Spin-1 Ising chain, with J₁, J₂, K₂, W, D and h

An infinite chain has spins S = 0 or ±1. The energy is the sum over i of w = J₁Sᵢ₋₁Sᵢ + J₂Sᵢ₋₂Sᵢ + K₂Sᵢ₋₂²Sᵢ² + WSᵢ₋₂Sᵢ₋₁Sᵢ + DSᵢ² − hSᵢ. Bound the least energy per site, E₀, over all sequences, for (J₁, J₂, K₂, W, D, h) = (3, 2, −1, 2, 1, 7), (1, 3, 1, 1, 2, 4) and (6, 5, 5, 1, 1, 5).

A sequence is a walk v → v′ on 9 states, the last two symbols, and w(x) is the cost of appending x. For any function u, u(v′) − u(v) telescopes, so E₀ ≥ min [w + u(v′) − u(v)] over all steps. Any cycle's mean cost is an upper bound, and the best u reaches the minimum mean cycle.

For (3, 2, −1, 2, 1, 7), no step is cheaper than appending + to +−, so E₀ ≥ −3 + 2 − 1 − 2 + 1 − 7 = −10. Howard's policy iteration chooses one step p from each state, at first the cheapest. It keeps the best cycle, reroutes the states that miss it, and solves u(v) = w − (cycle mean) + u(v′) along p. The next round takes the steps of least w + u(v′). The table gives each round's p, after rerouting, and its u.

v | w(+) | w(0) | w(−) | p₁ | u₁ | p₂ | u₂ | p₃ | u₃ | p₄ | u₄
++ | 0 | 0 | 0 | + | 0 | − | 1 | − | 0 | − | 0
+0 | −5 | 0 | 5 | + | −8 | − | 7 | + | −2 | + | 4
+− | −10 | 0 | 10 | + | −18 | + | 0 | 0 | −3 | + | −6
0+ | −3 | 0 | 5 | + | −3 | − | 6 | + | 0 | + | 3
00 | −6 | 0 | 8 | + | −9 | + | 1 | + | −3 | + | 3
0− | −9 | 0 | 11 | + | −17 | + | 1 | 0 | −3 | + | −5
−+ | −8 | 0 | 8 | + | −8 | − | 9 | + | −5 | + | −2
−0 | −9 | 0 | 9 | + | −12 | + | −2 | + | −6 | + | 0
−− | −10 | 0 | 10 | + | −18 | + | 0 | 0 | −3 | + | −6

Gaps are relative to the full range of the energy per site, from the minimum to the maximum mean cycle, 16.
Round 1: repeating (+) gives E₀ ≤ 0. The worst step, ++ → +−, gives E₀ ≥ −18, a gap of 113%.
Round 2: repeating (+−) gives E₀ ≤ −1. The worst step, −+ → ++, gives E₀ ≥ −8 + 1 − 9 = −16, a gap of 94%.
Round 3: repeating (−0++) gives E₀ ≤ −3. A worst step, +− → −+, gives E₀ ≥ −10 − 5 + 3 = −12, a gap of 56%.
Round 4: repeating (−++) gives E₀ ≤ −6. Take u = u₄. Then no excess Δ = w + u(v′) − u(v) + 6 is negative:

v | u | Δ(+) | Δ(0) | Δ(−)
++ | 0 | 6 | 10 | 0
+0 | 4 | 0 | 5 | 2
+− | −6 | 0 | 12 | 16
0+ | 3 | 0 | 7 | 2
00 | 3 | 0 | 6 | 6
0− | −5 | 0 | 11 | 16
−+ | −2 | 0 | 12 | 10
−0 | 0 | 0 | 9 | 10
−− | −6 | 0 | 12 | 16

Δ vanishes along +− → −+ → ++ → +−, which repeats (++−), so E₀ = (3K₂ + 3D − J₁ − J₂ − 3W − h)/3 = −6. No other cycle ties. A cheapest fault, …(++−) +++− (++−)…, pays 6 on ++ → ++. Now vary J₂ alone. As E₀ is concave, certificates at the crossings and limits (not shown) prove the whole table.

a ground state | E₀ | range
(+−) | J₂ − 3 | J₂ ≤ −7/4
(++−) | (−16 − J₂)/3 | −7/4 ≤ J₂ ≤ 8
(++−−) | −J₂ | J₂ ≥ 8

For (1, 3, 1, 1, 2, 4), no step is cheaper than appending + to −+, so E₀ ≥ 1 − 3 + 1 − 1 + 2 − 4 = −4.

v | w(+) | w(0) | w(−) | p₁ | u₁ | p₂ | u₂
++ | 4 | 0 | 2 | 0 | 0 | 0 | 0
+0 | 2 | 0 | 4 | 0 | −3/4 | 0 | −3/4
+− | 0 | 0 | 6 | + | −5/2 | 0 | −11/4
0+ | −1 | 0 | 5 | + | −1/4 | + | −1/4
00 | −2 | 0 | 6 | + | −3/2 | + | −3/2
0− | −3 | 0 | 7 | + | −11/2 | + | −11/2
−+ | −4 | 0 | 10 | + | −13/4 | + | −13/4
−0 | −4 | 0 | 10 | + | −7/2 | + | −7/2
−− | −4 | 0 | 10 | + | −13/2 | + | −13/2

Gaps are relative to the full range, 43/4.
Round 1: repeating (00++) gives E₀ ≤ −3/4. The worst step, +− → −0, gives E₀ ≥ −7/2 + 5/2 = −1, a gap of 2.3%.
Round 2: repeating (00++) gives E₀ ≤ −3/4. Take u = u₂. Then no excess Δ = w + u(v′) − u(v) + 3/4 is negative:

v | u | Δ(+) | Δ(0) | Δ(−)
++ | 0 | 19/4 | 0 | 0
+0 | −3/4 | 13/4 | 0 | 0
+− | −11/4 | 1/4 | 0 | 3
0+ | −1/4 | 0 | 1/4 | 13/4
00 | −3/2 | 0 | 3/4 | 11/4
0− | −11/2 | 0 | 11/4 | 27/4
−+ | −13/4 | 0 | 13/4 | 45/4
−0 | −7/2 | 0 | 11/4 | 35/4
−− | −13/2 | 0 | 15/4 | 43/4

Δ vanishes along 00 → 0+ → ++ → +0 → 00, which repeats (++00), so E₀ = (J₁ + 2D − 2h)/4 = −3/4. Other cycles, such as (++0−) and (++−0), have no excess either. In all, 10 steps on 8 states lie on such cycles. The largest eigenvalue of their adjacency matrix is the root 1.3161 of x⁴ − 3, whose logarithm, 0.275, is the residual entropy per site. Now vary D alone.

a ground state | E₀ | range
(++−) | (3D − 8)/3 | D ≤ 5/3
(++0−) | (3D − 9)/4 | 5/3 ≤ D ≤ 2
(++00) | (2D − 7)/4 | 2 ≤ D ≤ 5/2
(+00) | (D − 4)/3 | 5/2 ≤ D ≤ 4
(0) | 0 | D ≥ 4

For (6, 5, 5, 1, 1, 5), no step is cheaper than appending + to 0−, so E₀ ≥ −6 + 1 − 5 = −10.

v | w(+) | w(0) | w(−) | p₁ | u₁ | p₂ | u₂ | p₃ | u₃
++ | 13 | 0 | −1 | − | 2 | 0 | 4/3 | − | 1/3
+0 | 6 | 0 | 6 | 0 | 0 | 0 | 0 | 0 | 0
+− | −1 | 0 | 13 | + | 5/3 | 0 | 0 | 0 | 0
0+ | 2 | 0 | 0 | 0 | 4/3 | 0 | 4/3 | 0 | 4/3
00 | −4 | 0 | 6 | + | −4/3 | + | −4/3 | + | −4/3
0− | −10 | 0 | 12 | + | −22/3 | + | −22/3 | + | −22/3
−+ | 1 | 0 | 11 | 0 | 4/3 | 0 | 4/3 | 0 | 4/3
−0 | −4 | 0 | 16 | + | −4/3 | + | −4/3 | + | −4/3
−− | −9 | 0 | 21 | + | −19/3 | + | −19/3 | + | −19/3

Gaps are relative to the full range, 67/3.
Round 1: repeating (0+0) gives E₀ ≤ −4/3. The worst step, +− → −0, gives E₀ ≥ −4/3 − 5/3 = −3, a gap of 7.5%.
Round 2: repeating (0+0) gives E₀ ≤ −4/3. The worst step, ++ → +−, gives E₀ ≥ −1 − 4/3 = −7/3, a gap of 4.5%.
Round 3: repeating (0+0) gives E₀ ≤ −4/3. Take u = u₃. Then no excess Δ = w + u(v′) − u(v) + 4/3 is negative:

v | u | Δ(+) | Δ(0) | Δ(−)
++ | 1/3 | 43/3 | 1 | 0
+0 | 0 | 26/3 | 0 | 0
+− | 0 | 5/3 | 0 | 8
0+ | 4/3 | 7/3 | 0 | 0
00 | −4/3 | 0 | 4/3 | 4/3
0− | −22/3 | 0 | 22/3 | 43/3
−+ | 4/3 | 4/3 | 0 | 11
−0 | −4/3 | 0 | 4/3 | 34/3
−− | −19/3 | 0 | 19/3 | 67/3

Δ vanishes along 00 → 0+ → +0 → 00, which repeats (+00), so E₀ = (D − h)/3 = −4/3. Other cycles, such as (+0−) and (+−0), have no excess either. In all, 9 steps on 7 states lie on such cycles. The largest eigenvalue of their adjacency matrix is the root 1.3782 of x⁶ − 3x³ + 1, whose logarithm, 0.321, is the residual entropy per site. Now vary h ≥ 0 alone.

a ground state | E₀ | range
(+0−) | −4/3 | 0 ≤ h ≤ 5
(+00) | (1 − h)/3 | 5 ≤ h ≤ 10
(++00) | (4 − h)/2 | 10 ≤ h ≤ 24
(++0) | (18 − 2h)/3 | 24 ≤ h ≤ 36
(+) | 18 − h | h ≥ 36